Testing a 2-RDM bound against second-order perturbation theory: the π electrons of acrylic acid with its C1–H7 bond stretched to 2.80 Å

Acrylic acid (C₃H₄O₂, SMILES C=CC(=O)O, with its heavy atoms numbered from the left), with its C1–H7 bond stretched from 1.08 to 2.80 Å. Bond lengths in Å: C1–C2 1.33; C3–O4 1.20. We keep 6 electrons in 5 localized RHF/6-31G orbitals, and freeze the other 32. Filled in the mean field: 1 = p(O5), 2 = π(C3–O4), 3 = π(C1–C2). Empty: 4 = π*(C1–C2), 5 = π*(C3–O4).

H = Σ h_pq E_pq + ½ Σ (pq|rs)(E_pq E_rs − δ_qr E_ps), where E_pq = a_p†a_q + b_p†b_q, and a and b annihilate up and down electrons. Our bounds are for this finite model, defined by these rounded integrals, with h_pq = h_qp, (pq|rs) = (qp|rs) = (rs|pq) and all others zero. Repulsion integrals under 8 were replaced by their mean field. All energies are in millihartree.
h11 = −2213, h22 = −2108, h33 = −1714, h44 = −1369, h55 = −1785, h12 = −74, h13 = −53, h14 = −24, h15 = −3, h23 = −92, h24 = −14, h25 = −59, h34 = 135, h35 = −84, h45 = 64
(11|11) = 721, (11|22) = 266, (11|33) = 192, (11|44) = 183, (11|55) = 357, (22|22) = 598, (22|33) = 222, (22|44) = 213, (22|55) = 500, (33|33) = 445, (33|44) = 459, (33|55) = 261, (44|44) = 503, (44|55) = 246, (55|55) = 540
(15|15) = 49, (25|25) = 143, (34|34) = 137, (35|35) = 19, (45|45) = 8
(11|14) = 24, (11|15) = −113, (11|23) = 17, (11|25) = 53, (11|34) = −36, (11|35) = 27, (22|12) = −15, (22|13) = 10, (22|15) = 54, (22|23) = 13, (22|24) = 32, (22|25) = −106, (22|34) = −23, (22|35) = 41, (22|45) = −12, (33|12) = 9, (33|15) = 18, (33|23) = −10, (33|24) = −15, (33|25) = 34, (33|34) = −18, (33|35) = −36, (33|45) = 19, (44|12) = 8, (44|13) = −10, (44|14) = −9, (44|15) = 16, (44|23) = −15, (44|24) = −20, (44|25) = 29, (44|34) = 14, (44|35) = −41, (44|45) = 16, (55|12) = 10, (55|13) = 14, (55|15) = 43, (55|23) = 27, (55|24) = 21, (55|25) = 21, (55|34) = −46, (55|35) = 50
(12|25) = 29, (23|25) = 16, (23|34) = −12, (23|35) = 8, (24|25) = −13, (24|34) = −12, (25|34) = −14, (25|35) = 9, (25|45) = 12, (34|45) = −25

To see why a bound on the energy E of the lowest singlet is loose, we weaken the correlation. Let F = Σ ε_p n_p, where ε is the diagonal of the Fock matrix, and replace H by F + λ(H − F). Does the bound get the energy right to second order in λ, and which conditions make it do so? The variational 2-RDM (two-electron reduced density matrix) lower bound, or bootstrap, is a semidefinite program. Its unknowns are the one- and two-body moments (expectation values), and it minimizes ⟨H⟩ under conditions that the true state meets. The moments that it finds, the minimizer, need not be those of any state. They can be taken real, and averaged over spin rotations. We start with the sum rules ⟨N⟩ = 6, ⟨E_pq N⟩ = 6⟨E_pq⟩ and ⟨S²⟩ = 0, and with ⟨O†O⟩ ≥ 0 for every O that removes two electrons (the P condition), adds two (Q) or moves one (G). At each step we try further conditions, shortlist them by their results, and from that list keep the cheapest that gains at least two thirds as much as the best, as λ → 0 when we aim at weak coupling and otherwise at λ = 1. But if we aim at weak coupling and some get the second order right, we keep the cheapest of those.

For orbital 1, say, α1 = a1†a1, β1 = b1†b1, α1′ = 1 − α1, n1 = E11, m1 = 2 − n1, and z1 and d1 project on zero and double occupation. A configuration lists the number of electrons in each orbital. The upper bound comes from a trial state, here the lowest singlet eigenvector, at −7641.084. Its main configurations, with their weights rounded down, are 22200 92.4%, 22020 3.9%, 20202 2.3%, 21201 0.27%, 21120 0.16%, 20211 0.15%. Numbers are computed in floating point unless they are called proved. Proved bounds are rounded outwards. Unproved energies and gains can be off by 1 in their last digit, as we round them so that they add up. Working uses the printed numbers, an expectation value given without working uses the unrounded moments, and a 0 may be a small number rounded.

The ε_p = h_pp + Σ_i [2(pp|ii) − (pi|pi)], summed over filled i, are −576, −534, −441, 204 and 240. The mean-field determinant has ⟨H⟩ = −7586.
Second-order perturbation theory lowers the energy by λ² times the sum over excitations of a squared matrix element divided by the rise in F. That is 137²/1290 ≈ 14.55 for 33→44, 143²/1548 ≈ 13.21 for 22→55, 49²/1632 ≈ 1.47 for 11→55, 4·14²/1419 ≈ 0.55 for 23→45, 19²/1362 ≈ 0.27 for 33→55, 2·13²/1512 ≈ 0.22 for 22→45, 2·12²/1383 ≈ 0.21 for 23→44, 2·9²/1455 ≈ 0.11 for 23→55 and 0.01 for the rest, which add up to 30.60.

At λ = 1, ½ and ¼, the lowest singlet's energy less the determinant's, divided by λ², is −55.084, −38.833 and −34.145. The gaps that P, Q and G leave, divided by λ², are 0.952, 0.398 and 0.260. Their limit as λ → 0 comes from another semidefinite program, for the first- and second-order changes in the moments, and is 0.184. It isn't zero, so P, Q and G get even the second-order energy wrong.

Step 1. We aim at weak coupling, and look at λ = ¼, with the lowest eigenvector there as the trial state. We show a few of the moments, rounded, in units of 10⁻⁶. We mostly pick ones that differ a lot from the trial state's, or that a test below depends on.
moment | meaning | trial state | minimizer
z3 | π(C1–C2) empty | 922 | 932
m2m3 | holes in π(C3–O4) times holes in π(C1–C2) | 48 | 294
m3n5 | holes in π(C1–C2) times electrons in π*(C3–O4) | 88 | 508
n4n5 | electrons in π*(C1–C2) times electrons in π*(C3–O4) | 44 | 495
E53² | a pair from π(C1–C2) to π*(C3–O4) | −6875 | −9701
E32E54 | electrons from π(C3–O4) to π(C1–C2) and from π*(C1–C2) to π*(C3–O4) | 240 | −327
E42E53 | electrons from π(C3–O4) to π*(C1–C2) and from π(C1–C2) to π*(C3–O4) | −5176 | −16340
Against the trial state, the minimizer changes the terms of H that move no electrons by +0.019. Among the others, it saves most on moving a pair from π(C1–C2) to π*(C3–O4) (−0.013), then two electrons from π(C3–O4) and π(C1–C2) to π*(C1–C2) and π*(C3–O4) (−0.009), then two electrons from π(C3–O4) to π*(C1–C2) and π*(C3–O4) (−0.008).
With K = n4 + n5 electrons excited, ⟨K(K − 1)⟩/⟨K⟩ would be 1 for double excitations alone. It is 1.00 in the trial state and 1.27 in the minimizer, whose excitations come in larger bunches.

To leading order, a double excitation's probability is the square of its amplitude, the moment that moves two electrons from given filled to given empty spin orbitals. So the sum of those squares, divided by half the number of excited electrons, should be at most 1 to that order. It is 0.998 in the trial state and 1.030 in the minimizer, which gets more amplitude than it pays for in excited electrons.

To find the numbered tests, we scan thousands of simple inequalities at the minimizer, and pick a few that it breaks, favouring short ones with a large estimated gain.

Erdahl's T2 condition is ⟨O†O + OO†⟩ ≥ 0 for any sum O of products of a creator followed by two annihilators. The three-body terms cancel.
(1) This tests the amplitude for moving two electrons from π(C3–O4) and π*(C1–C2) to π(C1–C2) and π*(C3–O4) with the T2 operators u = b3†a3a4, v = b2†a3a5 and w = b3†a2a4, writing (u,v) for ⟨u†v + vu†⟩.
(u,u) = ⟨α3β3′α4 + α3′β3α4′⟩ = ⟨α3′ − α3′β3′ − α3′α4 + β3′α4⟩ = 948 − 932 − 942 + 931 = 5
(v,v) = ⟨β2′α3α5 + β2α3′α5′⟩ = ⟨α3′ − β2′α3′ + β2′α5 − α3′α5⟩ = 948 − 76 + 680 − 128 = 1424
(w,w) = ⟨α2β3′α4 + α2′β3α4′⟩ = ⟨α2′ − α2′β3′ − α2′α4 + β3′α4⟩ = 704 − 76 − 87 + 931 = 1472
(u,v) = ⟨−a5†b3†b2a4⟩ = 210
(u,w) = ⟨−a3†a2 + a3†a2β3′ + a3†a2α4⟩ = −32 + 80 + 80 = 128
(v,w) = 0
For O = 10u − v − w, (O,O) = 100(5) + 1424 + 1472 − 20(210) − 20(128) + 2(0) = −3364, which is impossible. The trial state gives 1503.

T1 is like T2, but for products of three annihilators. T2′ extends T2 by letting each of its two squares add its own single annihilators, on any of the same orbitals, to O. Braces limit O to some orbitals. Three sets in braces give the orbitals for each of O's three factors. Doublet or quartet limits O to that spin.
A condition's cost is its number of Lagrange multipliers: one for an equation or inequality, and r(r + 1)/2 for each spin block with r rows, which makes 1000 for P, Q and G.
Several candidates are chosen in advance, with each factor on all the filled or all the empty orbitals. They include two blocks of T2′ that we already expect, together, to get the second order right. To search for good orbitals for another condition, we estimate the gains of many choices at the λ that we look at, solve with up to three of the most promising, and list the best at that λ. Other candidates may just take the orbitals of a numbered test. In all we solve with 18 conditions, and list 12.
condition | cost | gap/λ² at 1 | at ½ | at ¼ | as λ → 0
(1) with any coefficients | 6 | 0.919 | 0.323 | 0.176 | 0.104
T2′ on {2,3} | 81 | 0.952 | 0.393 | 0.251 | 0.176
T1 on {1,2,3}{4,5}{4,5} | 84 | 0.824 | 0.288 | 0.147 | 0.084
T1 on {2,4}{2,3,5}{3,4,5} | 181 | 0.499 | 0.148 | 0.075 | 0.048
T2 on {4,5}†{1,2,3}{1,2,3} | 192 | 0.952 | 0.398 | 0.260 | 0.184
T1 on {2,3,4,5} | 220 | 0.420 | 0.092 | 0.043 | 0.030
T2′ on {1,2,3}†{4,5}{4,5} | 259 | 0.862 | 0.281 | 0.105 | 0.002
T2 on {4,5}†{1,2,3}{4,5} | 378 | 0.806 | 0.293 | 0.134 | 0.059
T2′ on {4,5}†{1,2,3}{1,2,3} | 427 | 0.801 | 0.249 | 0.094 | 0.009
T2′ on {3,5}†{4,5}{2,3,5} | 520 | 0.649 | 0.131 | 0.049 | 0.022
T2′ on {1,2,3}†{4,5}{4,5} plus T2′ on {4,5}†{1,2,3}{1,2,3} | 686 | 0.789 | 0.247 | 0.091 | 0.000
doublet T1 | 820 | 0.109 | 0.020 | 0.004 | 0.000
The cheapest that gets the second order right, to these digits, is T2′ on {1,2,3}†{4,5}{4,5} plus T2′ on {4,5}†{1,2,3}{1,2,3}. We keep T2′ on {1,2,3}†{4,5}{4,5} plus T2′ on {4,5}†{1,2,3}{1,2,3}.

Step 2. We aim at full strength, and look at λ = 1. The unit is now 10⁻⁵.
moment | meaning | trial state | minimizer
d4 | π*(C1–C2) doubly occupied | 4260 | 4308
m3n5 | holes in π(C1–C2) times electrons in π*(C3–O4) | 754 | 2541
n4n5 | electrons in π*(C1–C2) times electrons in π*(C3–O4) | 746 | 2522
E53² | a pair from π(C1–C2) to π*(C3–O4) | −2026 | −4827
E52E34 | electrons from π(C3–O4) to π*(C3–O4) and from π*(C1–C2) to π(C1–C2) | −764 | −1278
Against the trial state, the minimizer changes the terms of H that move no electrons by +1.48. Among the others, it saves most on moving a pair from π(C1–C2) to π*(C3–O4) (−0.53), then an electron from π(C1–C2) to π*(C3–O4) (−0.48), then two electrons from π(C3–O4) and π(C1–C2) to π*(C1–C2) and π*(C3–O4) (−0.35).
⟨K(K − 1)⟩/⟨K⟩ is 1.26, against 1.03 in the trial state.

(2) This tests the amplitude for moving an electron from π(C1–C2) to π*(C1–C2) with the T2 operators u = b4†a4a5, v = b3†a2a3 and w = b4†a3a5.
(u,u) = ⟨α4β4′α5 + α4′β4α5′⟩ = ⟨β4 − α4β4 + α4α5 − β4α5⟩ = 4525 − 4308 + 584 − 677 = 124
(v,v) = ⟨α2α3β3′ + α2′α3′β3⟩ = ⟨β3′ + α2′α3′ − α2′β3′ − α3′β3′⟩ = 4404 + 504 − 576 − 4194 = 138
(w,w) = ⟨α3β4′α5 + α3′β4α5′⟩ = ⟨α5 + α3′β4 − α3′α5 − β4α5⟩ = 3039 + 4243 − 662 − 677 = 5943
(u,v) = 0
(u,w) = ⟨−a4†a3β4 + a4†a3α5⟩ = −(−533) + 266 = 799
(v,w) = ⟨a5†b3†b4a2⟩ = −589
For O = 5u − 3v − w, (O,O) = 25(124) + 9(138) + 5943 − 30(0) − 10(799) + 6(−589) = −1239, which is impossible. The trial state gives 1750.

We can ask that a few orbitals have a positive reduced density matrix, with only the electron numbers and spins that the other orbitals can complete. Its higher moments are new unknowns, shared with any other condition on those orbitals.
condition | cost | gap/λ² at 1 | at ½ | at ¼ | as λ → 0
density matrix of {2,3,4,5} | 475 | 0.043 | 0.004 | 0.001 | 0.000
T2 on {2,3,4,5}†{3,4}{3,4,5} | 606 | 0.489 | 0.095 | 0.025 | 0.000
T2 on {1,2,3}†{1,2,3}{4,5} | 837 | 0.729 | 0.228 | 0.059 | 0.000
all of T1 | 875 | 0.109 | 0.020 | 0.004 | 0.000
We keep the density matrix of {2,3,4,5}.

At λ = 1 the gap is now 0.043, and the error in the second-order energy has gone from 0.184 to 0.000. Leaving out each addition in turn would lose 0.001 and 0.746 at λ = 1. For comparison, P, Q and G would leave 0.109 with all of T1 at a cost of 875, or 0.001 with all of T2′ at a cost of 10455.

For the conditions that we kept, the Lagrange multipliers write H as a constant plus terms with nonnegative expectation values (a sum-of-squares certificate, too long to print). Rounding them and the trial state, checking in exact arithmetic and rounding the result outwards proves −7641.128 ≤ E ≤ −7641.084.
Evaluating the certificate in the trial state shows where the remaining gap is, rounded so as to add up: 0.006 in P, 0.008 in Q, 0.018 in G, 0.001 in T2′ on {1,2,3}†{4,5}{4,5} plus T2′ on {4,5}†{1,2,3}{1,2,3} and 0.010 in the density matrix of {2,3,4,5}.